Sharing out the kinetic energy in Li₂He₂H¹⁰⁺ as a piece of the face-centred cubic lattice

Nuclei 1–5, of charges 1, 2, 2, 3, 3, are fixed at (0,0,0), (0,1,1), (1,0,1), (1,2,1) and (2,1,1), in units of 0.6/√2. An electron in ℝ³, at distances r₁, …, r₅ from them, has H = −½Δ − 1/r₁ − 2/r₂ − 2/r₃ − 3/r₄ − 3/r₅ in atomic units. How well do fragments of fewer than 5 nuclei bound its ground energy E from below?

Bounds are rounded outwards (lower ones down, upper ones up). Gaps, and the percentages of them closed, come from the printed bounds.

The point group Cs makes the sites within {2,3} and {4,5} equivalent. The distances are
site | to 1 | to 2 | to 3 | to 4 | to 5
1 | 0 | 0.6 | 0.6 | 1.04 | 1.04
2 | 0.6 | 0 | 0.6 | 0.6 | 0.849
4 | 1.04 | 0.6 | 0.849 | 0 | 0.6

If H is an average of Hamiltonians with charges on fewer sites, E is at least the average of their ground energies, since H's ground state is a trial state for each of these fragments. If each fragment's weight is shared among its images under Cs, it's enough to match the total charges 1 on {1}, 4 on {2,3} and 6 on {4,5}. Single atoms do best with charge 11 each and the weights 1/11, 4/11 and 6/11, which gives E ≥ −60.5. For more sites, a search with linear programs picks weights, and charges in steps of 0.5. Pairs are certified in spheroidal coordinates, larger fragments by Birman–Schwinger.

With nearest-neighbour pairs:
−½Δ − 5.5/r₁ − 5.5/r₂ (sites 0.6 apart) ≥ −26.34, weight 2/11
−½Δ − 5.5/r₂ − 5.5/r₃ (sites 0.6 apart) ≥ −26.34, weight 3/11
−½Δ − 5.5/r₄ − 5.5/r₅ (sites 0.6 apart) ≥ −26.34, weight 6/11
The charges add up: (2/11)(5.5) = 1 on {1}; (2/11)(5.5) + (3/11)(11) = 4 on {2,3}; (6/11)(11) = 6 on {4,5}. So E ≥ −(2/11)(26.34) − (3/11)(26.34) − (6/11)(26.34) ≥ −26.34.

With all pairs:
−½Δ − 5.5/r₁ − 5.5/r₄ (sites 1.04 apart) ≥ −20.87, weight 2/11
−½Δ − 5.5/r₂ − 5.5/r₅ (sites 0.849 apart) ≥ −22.53, weight 8/11
−½Δ − 5.5/r₄ − 5.5/r₅ (sites 0.6 apart) ≥ −26.34, weight 1/11
The charges add up: (2/11)(5.5) = 1 on {1}; (8/11)(5.5) = 4 on {2,3}; (2/11)(5.5) + (8/11)(5.5) + (1/11)(11) = 6 on {4,5}. So E ≥ −(2/11)(20.87) − (8/11)(22.53) − (1/11)(26.34) ≥ −22.58.

With triples:
−½Δ − 4.5/r₁ − 3.5/r₄ − 3.5/r₅ (sites 1.04, 1.04, 0.6 apart) ≥ −18.16, weight 2/9
−½Δ − 2.5/r₂ − 3.5/r₃ − 3.5/r₄ (sites 0.6, 0.6, 0.849 apart) ≥ −16.37, weight 2/27
−½Δ − 3/r₂ − 4/r₃ − 4/r₄ ≥ −20.04, weight 20/81
−½Δ − 4/r₂ − 3/r₄ − 4/r₅ (sites 0.6, 0.849, 0.6 apart) ≥ −20.04, weight 37/81
The charges add up: (2/9)(4.5) = 1 on {1}; (2/27)(6) + (20/81)(7) + (37/81)(4) = 4 on {2,3}; (2/9)(7) + (2/27)(3.5) + (20/81)(4) + (37/81)(7) = 6 on {4,5}. So E ≥ −(2/9)(18.16) − (2/27)(16.37) − (20/81)(20.04) − (37/81)(20.04) ≥ −19.36.

With quadruples:
−½Δ − 2.5/r₁ − 2/r₂ − 2.5/r₄ − 3/r₅ (sites 0.6, 1.04, 1.04, 0.6, 0.849, 0.6 apart) ≥ −15.11, weight 1/6
−½Δ − 3.5/r₁ − 2/r₂ − 3/r₄ − 3.5/r₅ ≥ −18.90, weight 1/6
−½Δ − 2.5/r₂ − 2.5/r₃ − 3/r₄ − 3/r₅ (sites 0.6, 0.6, 0.849, 0.849, 0.6, 0.6 apart) ≥ −18.68, weight 2/3
The charges add up: (1/6)(2.5) + (1/6)(3.5) = 1 on {1}; (1/6)(2) + (1/6)(2) + (2/3)(5) = 4 on {2,3}; (1/6)(5.5) + (1/6)(6.5) + (2/3)(6) = 6 on {4,5}. So E ≥ −(1/6)(15.11) − (1/6)(18.90) − (2/3)(18.68) ≥ −18.13.

All 5 nuclei together, with 11 Sturmian shells each, give −17.971 ≤ E ≤ −17.940 in 2.4 s. Gaps are measured from −17.940.
fragments | site sets tried | lower | gap/(−E) | previous gap closed | added time
atoms | 3 | −60.5 | 237% | – | –
nearest-neighbour pairs | 4 | −26.34 | 47% | 80% | 0.2 s
all pairs | 6 | −22.58 | 26% | 45% | 0.4 s
triples | 6 | −19.36 | 7.9% | 69% | 28 s
quadruples | 3 | −18.13 | 1.1% | 87% | 19 s

By weight, the chosen pairs are 0.861 apart, against 0.738 over all 10 pairs. Searching again without one pair and its equivalents takes −22.58 to −25.35 for {2,5}, −24.25 for {1,4} and −23.83 for {4,5}. The pair bound lets each fragment choose its own state, with these uncertified moments:
state | ⟨−½Δ⟩ | ⟨1/r⟩ at 1 | ⟨1/r⟩ at 2,3 | ⟨1/r⟩ at 4,5
{1,4}, charges 5.5, 5.5 | 13.7 | 3.14 | – | 3.14
{2,5}, charges 5.5, 5.5 | 13.2 | – | 3.25 | 3.25
{4,5}, charges 5.5, 5.5 | 13.8 | – | – | 3.65
all 5 | 5.7 | 1.23 | 1.90 | 2.48
On average they pay 13.3 of kinetic energy for 35.9 of attraction, where the real state pays 5.7 for 23.6.